Choosing moments to bound the energy of a seven-site cluster with 14 bonds in the attractive Hubbard model

The seven sites have one orbital each, and the 14 bonds are 1–2–3–4–5–6, 1–7, 2–5, 2–6, 2–7, 3–6, 3–7, 4–6, 4–7 and 5–7. The Hamiltonian is H = −t Σ hᵢⱼ + U Σ nᵢ↑nᵢ↓, where hᵢⱼ = Σσ (c†ᵢσ cⱼσ + h.c.) hops along a bond. Here t = 1 and U = −4, so energies are in units of t.

E₀ is the lowest energy of this finite lattice model with seven electrons. Which of 11 families of constraints raise a lower bound on it most cheaply?

Bounds are rounded outwards (lower ones down, upper ones up), and in the table of candidates, shares between 1.5% and 2% are rounded down. Unless stated otherwise, gaps and percentages come from the printed numbers.

The one-electron levels are −4.172, −0.949, 0 (twice), 0.918, 2 and 2.203, so seven free electrons leave an open shell, with three in the two orbitals at 0, at a total of −10.24. With the interaction, the best determinant found gives E₀ ≤ −17.9009, and a Lanczos vector of spin 1/2 over 1225 determinants gives E₀ ≤ −18.7587. Their difference, 0.8578, serves as the correlation energy.

A ground state chosen with total Sᶻ = ½ makes the matrix ⟨A†B⟩ positive semidefinite for A, B in any list of operators, and has ⟨A†(Σnᵢ − 7)⟩ = ⟨A†(Sᶻ − ½)⟩ = 0, so the least ⟨H⟩ under these conditions is a lower bound. The first list has 1, cᵢσ, nᵢ, nᵢ↑nᵢ↓, cᵢ↑cᵢ↓, the spins Sᵢ and their adjoints. Averaging over the four permutations of the sites that preserve H leaves 133 unknown moments, and the bound is −22.2412, which up to rounding is the free value plus U for three pairs. No state has the optimal moments found. They make site 1 empty, single and double with probabilities p₀ = 0.5073, p₁ = 0.0002 and p₂ = 0.4925, for which Cauchy–Schwarz limits √(⟨h₁₂⟩² + ⟨h₁₇⟩²) to √(8p₁)(√p₀ + √p₂) = 0.06, yet they have √(1.207² + 1.207²) = 1.71.

At site 3 the equations of motion are
  [c₃↑, H] = −c₂↑ − c₄↑ − c₆↑ − c₇↑ − 4n₃↓c₃↑,
  [n₃↓c₃↑, H] = −4n₃↓c₃↑ − (n₃↓c₂↑ − S⁻₃c₂↓ + c†₂↓c₃↑c₃↓) − (n₃↓c₄↑ − S⁻₃c₄↓ + c†₄↓c₃↑c₃↓) − (n₃↓c₆↑ − S⁻₃c₆↓ + c†₆↓c₃↑c₃↓) − (n₃↓c₇↑ − S⁻₃c₇↓ + c†₇↓c₃↑c₃↓).
They suggest some of these 11 candidates, each taken together with adjoints, spin-rotated images and i ↔ j:
- Hubbard operators: nᵢ↓cᵢ↑ on the 7 sites
- hops: Σσ c†ᵢσ cⱼσ on the 14 bonds
- triplet pairs: cᵢ↑cⱼ↑ on the 14 bonds
- spin-dressed electrons: Sᶻᵢcⱼ↑ + S⁻ᵢcⱼ↓ on the 14 bonds
- pair-dressed holes: c†ⱼ↓cᵢ↑cᵢ↓ on the 14 bonds
- spin twists: Sᵢ×Sⱼ on the 14 bonds
- distant charge dressings: nᵢcₖ↑ on the 7 pairs i, k two bonds apart
- distant pair dressings: c†ₖ↓cᵢ↑cᵢ↓ on the 7 pairs i, k two bonds apart
- two-site density matrices: ρ ⪰ 0 on the 14 bonds
- three-site density matrices: ρ ⪰ 0 on the 27 connected triples
- stationarity conditions: ⟨[H, A†B]⟩ = 0, true of any eigenstate, for A and B of the form cᵢ↑ or nᵢ↓cᵢ↑

Each round tries every candidate left. The table gives the share of the remaining gap that it closes, and in brackets the moments that it adds. Of those that close at least 2% and a third of the round's largest share, the best per added moment is kept. A row ends when its family is kept. We stop after six rounds. Figures for sets whose bounds aren't printed use unrounded values.

candidate | round 1 | round 2 | round 3 | round 4 | round 5 | round 6
Hubbard operators | 67% (54)
hops | 21% (154) | 0% (134) | 0.2% (116) | 1.6% (116) | 10% (70) | 6% (33)
triplet pairs | 0% (123) | 0% (113) | 0% (113) | 0% (99) | 0% (93) | 1% (45)
spin-dressed electrons | 31% (349) | 9% (390) | 9% (567) | 7% (704) | 25% (783) | 26% (512)
pair-dressed holes | 0% (287) | 16% (355) | 17% (501) | 18% (591)
spin twists | 0% (92) | 0% (92) | 0.1% (92) | 0.2% (92) | 0.2% (92) | <0.1% (32)
distant charge dressings | 0% (131) | 28% (153)
distant pair dressings | 0% (116) | 27% (152) | 37% (203)
two-site density matrices | 23% (32) | 1% (0) | 1.6% (0) | 3% (0) | 2% (0) | 0% (0)
three-site density matrices | 56% (1524) | 50% (1470) | 44% (1422) | 34% (1374) | 43% (1101)
stationarity conditions | 0% (62) | 0.5% (48) | 0.3% (48) | 1% (48) | 0.3% (48) | 4% (14)

round | added | moments | largest block | seconds for the kept set | E₀ ≥ | gap/correlation energy
1 | Hubbard operators | 187 | 11 | 0.09 | −19.8994 | 133%
2 | distant charge dressings | 340 | 15 | 0.2 | −19.5759 | 95%
3 | distant pair dressings | 543 | 22 | 0.4 | −19.2737 | 60%
4 | pair-dressed holes | 1134 | 32 | 1.5 | −19.1832 | 49%
5 | three-site density matrices | 2235 | 32 | 8.5 | −19.0009 | 28%
6 | spin-dressed electrons | 2747 | 42 | 17 | −18.9386 | 21%

The distant charge dressings work together with the Hubbard operators: they raise the bound by under 0.001 in round 1, but by 0.3235 in round 2. Once the Hubbard operators are in, the gain from spin-dressed electrons falls from 1.084 to 0.100. Leaving one family out of the final set multiplies its gap by 5.7 (Hubbard operators), 1.66 (distant charge dressings), 1.62 (distant pair dressings), 1.57 (pair-dressed holes), 1.77 (three-site density matrices) and 1.35 (spin-dressed electrons).

Here are some uncertified moments of the optima found, beside the symmetry-averaged trial state's. Spin correlations are left out where the energy needn't fix them yet.

moment | round 1 | round 2 | round 6 | trial state
⟨n₁⟩ | 1.283 | 1.149 | 1.159 | 1.203
⟨n₂⟩ | 0.893 | 0.905 | 0.832 | 0.725
⟨n₃⟩ | 1.007 | 1.077 | 1.208 | 1.385
⟨n₄⟩ | 0.959 | 0.944 | 0.881 | 0.788
⟨n₁↑n₁↓⟩ | 0.543 | 0.441 | 0.448 | 0.460
⟨n₂↑n₂↓⟩ | 0.310 | 0.313 | 0.256 | 0.184
⟨n₃↑n₃↓⟩ | 0.407 | 0.434 | 0.483 | 0.572
⟨n₄↑n₄↓⟩ | 0.351 | 0.348 | 0.296 | 0.228
⟨h₁₂⟩ | 0.885 | 0.973 | 0.959 | 1.023
⟨h₂₃⟩ | 0.544 | 0.498 | 0.486 | 0.461
⟨h₂₆⟩ | 0.698 | 0.704 | 0.697 | 0.682
⟨h₂₇⟩ | 0.496 | 0.434 | 0.455 | 0.490
⟨h₃₄⟩ | 0.687 | 0.682 | 0.670 | 0.715
⟨S₁·S₂⟩ | – | – | −0.049 | −0.055
⟨S₂·S₃⟩ | – | – | −0.015 | −0.016
⟨S₂·S₆⟩ | – | – | −0.027 | −0.026
⟨S₂·S₇⟩ | – | – | −0.011 | −0.011

The mean occupations per one-electron orbital, each rounded on its own, are:

level | round 1 | round 2 | round 6 | trial state
−4.172 | 1.983 | 1.972 | 1.943 | 1.933
−0.949 | 1.835 | 1.824 | 1.763 | 1.782
0.000 | 1.230 | 1.275 | 1.333 | 1.409
0.918 | 0.579 | 0.396 | 0.354 | 0.241
2.000 | 0.070 | 0.128 | 0.109 | 0.065
2.203 | 0.073 | 0.130 | 0.165 | 0.159

With the multipliers checked in interval arithmetic, the families kept give −18.9386 ≤ E₀ ≤ −18.7587. For other values of U, here is the bracket with the first list and Hubbard operators, and the share of it that one more family closes.

U | −8 | −2 | 1 | 2 | 4 | 8 | 16
E₀ ≤ | −29.200 | −14.173 | −8.692 | −7.326 | −5.145 | −2.867 | −1.603
E₀ ≥ | −30.983 | −14.709 | −8.895 | −7.907 | −6.425 | −4.600 | −2.840
hops | 0% | 0% | 0% | 0% | 0% | 0% | 0%
triplet pairs | 0% | 0% | 0% | 0% | 0% | 0% | 0%
spin-dressed electrons | 6% | 14% | 54% | 52% | 50% | 56% | 75%
pair-dressed holes | 15% | 22% | 15% | 6% | 3% | 3% | 3%
spin twists | 0% | 0% | 0% | 0% | 0% | 0% | 0%
distant charge dressings | 24% | 34% | 18% | 13% | 6% | 2% | 1%
distant pair dressings | 25% | 31% | 25% | 15% | 6% | 2% | 0.4%
two-site density matrices | 3% | 1% | 0% | 0% | 0% | 1% | 3%
three-site density matrices | 46% | 55% | 42% | 46% | 47% | 50% | 61%
stationarity conditions | 0.4% | 0.4% | 0.3% | 0.1% | 0.1% | 0.1% | 0.2%